Pairing of 24 active spin-½ atoms in shells of an isotropic three-dimensional trap: quasi-spin bounds

Above one frozen level, the model keeps three levels at ε = 0, 1, 2 (in model units), with room for 3, 6, 10 time-reversed pairs. Of the 24 spin-½ atoms, one in level 1 and one in level 3 stay unpaired (seniority 2), and their fixed energy 2 is left out. With p_j pairs in level j, and S₊ = Σ S_j₊ creating a pair in any state,
H = 2 p₂ + 4 p₃ − G S₊S₋, G = 0.1.
Bound the lowest energy E in this sector.

Bounds are rounded outwards (lower ones down, upper ones up), and the terms that go into them to the safe side. Gaps come from the printed numbers, unless stated otherwise.

Blocking leaves Ω = 2, 6, 9 places for 11 pairs. The levels are quasi-spins 1, 3, 9/2, with S_j₊S_j₋ = p_j(Ω_j − p_j + 1). The Fermi sea p = (2, 6, 3) gives E ≤ 24 − 0.1·(2·1 + 6·1 + 3·7) = 21.1. The total quasi-spin is ≤ 17/2, so its Casimir gives S₊S₋ ≤ 11·7 = 77 and E ≥ 24 − 0.1·77 = 16.3. The state φ that attains 77 fills each level to 11/17, and has energy (11/17)·48 − 7.7 ≤ 23.359.

Schur complement. The state φ draws 11 of 17 places without replacement, so its energy variance is (11·6/16)·[168/17 − (48/17)²] ≤ 7.8789. Orthogonal to φ the quasi-spin is ≤ 15/2, so S₊S₋ ≤ 10·6 and H ≥ 24 − 0.1·60 = 18. With φ's energy rounded down, the lower root of (23.3588 − E)(18 − E) = 7.8789 gives E ≥ 16.798.

Barta. No off-diagonal element of H is positive, so E is at least the least local energy Hψ/ψ of any ψ > 0. With the amplitude Π x_j^p_j on each placement of the 11 pairs, Hψ/ψ = Σ 2ε_j p_j − G[11 + (Σ p_j/x_j)(Σ (Ω_j − p_j) x_j)]. For x = 1, 0.6, 0.221, the five lowest of the 18 fillings p and the highest are
(2, 6, 3): 24 − 0.1·(11 + 25.5747·1.326) ≥ 19.508
(0, 2, 9): 40 − 0.1·(11 + 44.0574·4.4) ≥ 19.514
(2, 0, 9): 36 − 0.1·(11 + 42.724·3.6) ≥ 19.519
(1, 1, 9): 38 − 0.1·(11 + 43.3907·4) ≥ 19.543
(2, 5, 4): 26 − 0.1·(11 + 28.4329·1.705) ≥ 20.052
(0, 6, 5): 32 − 0.1·(11 + 32.6245·2.884) ≥ 21.491
So E ≥ 19.508.

Cauchy–Schwarz. Here the hole ordering S₊S₋ = S₋S₊ + 5 does better. With weights w = 0.05, 0.3, 0.65 of sum 1, S₋S₊ ≤ Σ S_j₋S_j₊/w_j, so H ≥ Σ f_j(p_j) − 0.5 with convex f_j:
f₁ = −(0.1/0.05)(p + 1)(2 − p), increments 0, 4.000
f₂ = 2 p − (0.1/0.3)(p + 1)(6 − p), increments 0.667, 1.333, 2.000, 2.667, 3.333, 4.000
f₃ = 4 p − (0.1/0.65)(p + 1)(9 − p), increments 2.923, 3.231, 3.538, 3.846, …, 5.385
The 11 smallest increments end at 4.000 (next: 4.000) and give p = (2, 5, 4), so E ≥ 0 + 8 + 12.1538 − 0.5 ≥ 19.653.

Two-level pieces. Write H as a sum of two pieces, each with one step of the spectrum and a share of G, so that E is at least the sum of their minima. With q pairs above level k, a piece is tridiagonal in q, for two quasi-spins that Perron–Frobenius makes maximal.
k | piece | quasi-spins | q | lowest ≥
1 | 2 q − 0.001 S₊S₋ | 1, 15/2 | 9 to 11 | 17.9349
2 | 2 q − 0.099 S₊S₋ | 4, 9/2 | 3 to 9 | 1.7721
Piece 1 has diagonal (17.935, 19.938, 21.945) and off-diagonal −0.001·(√120, √110). Shifted by −17.9349, its pivots are 0.000100, 0.803, 4.0 > 0.
Piece 2 has diagonal (3.129, 4.238, 5.743, 7.644, 9.941, 12.634, 15.723) and off-diagonal −0.099·(√192, √350, √432, √420, √320, √162). Shifted by −1.7721, its pivots are 1.36, 1.08, 0.792, 0.525, 0.332, 1.42, 13 > 0.
Summing both, E ≥ 19.707.

The projected BCS state (S₁₊ + 0.54 S₂₊ + 0.15 S₃₊)¹¹|blocked⟩/11! has a squared norm of about 1.14×10⁻⁶, the t¹¹ coefficient of (1 + t)² (1 + 0.2916 t)⁶ (1 + 0.0225 t)⁹. It has ⟨p⟩ ≈ 1.95, 5.47, 3.58 and, from unrounded values, Σ 2ε_j⟨p_j⟩ ≤ 25.27811 and ⟨S₊S₋⟩ ≥ 53.47141, so E ≤ 25.27811 − 0.1·53.47141 ≤ 19.9310. Barta's least and greatest local energies Hψ/ψ for a converged ψ > 0 (18 components, 10 ms) give 19.9265 ≤ E ≤ 19.9266, with ⟨p⟩ ≈ 1.94, 5.44, 3.62. That upper bound is a gain of 1.1734 on the sea, of which this projected state misses 0.37%.

The column G = 0.1 gives the gap from each lower bound above to 19.9266, as a share of that gain. The other two use their own gains, and retuned, unrounded bounds.
method | G = 0.025 | G = 0.1 | G = 0.4 | time
Casimir | 1967% | 309% | 45% | <1 ms
Schur | 3006% | 267% | 14% | <1 ms
Barta | 98% | 36% | 2.5% | 10 ms
Cauchy–Schwarz | 0.50% | 23% | 22% | 40 ms
two-level pieces | 16% | 19% | 2.8% | 10 ms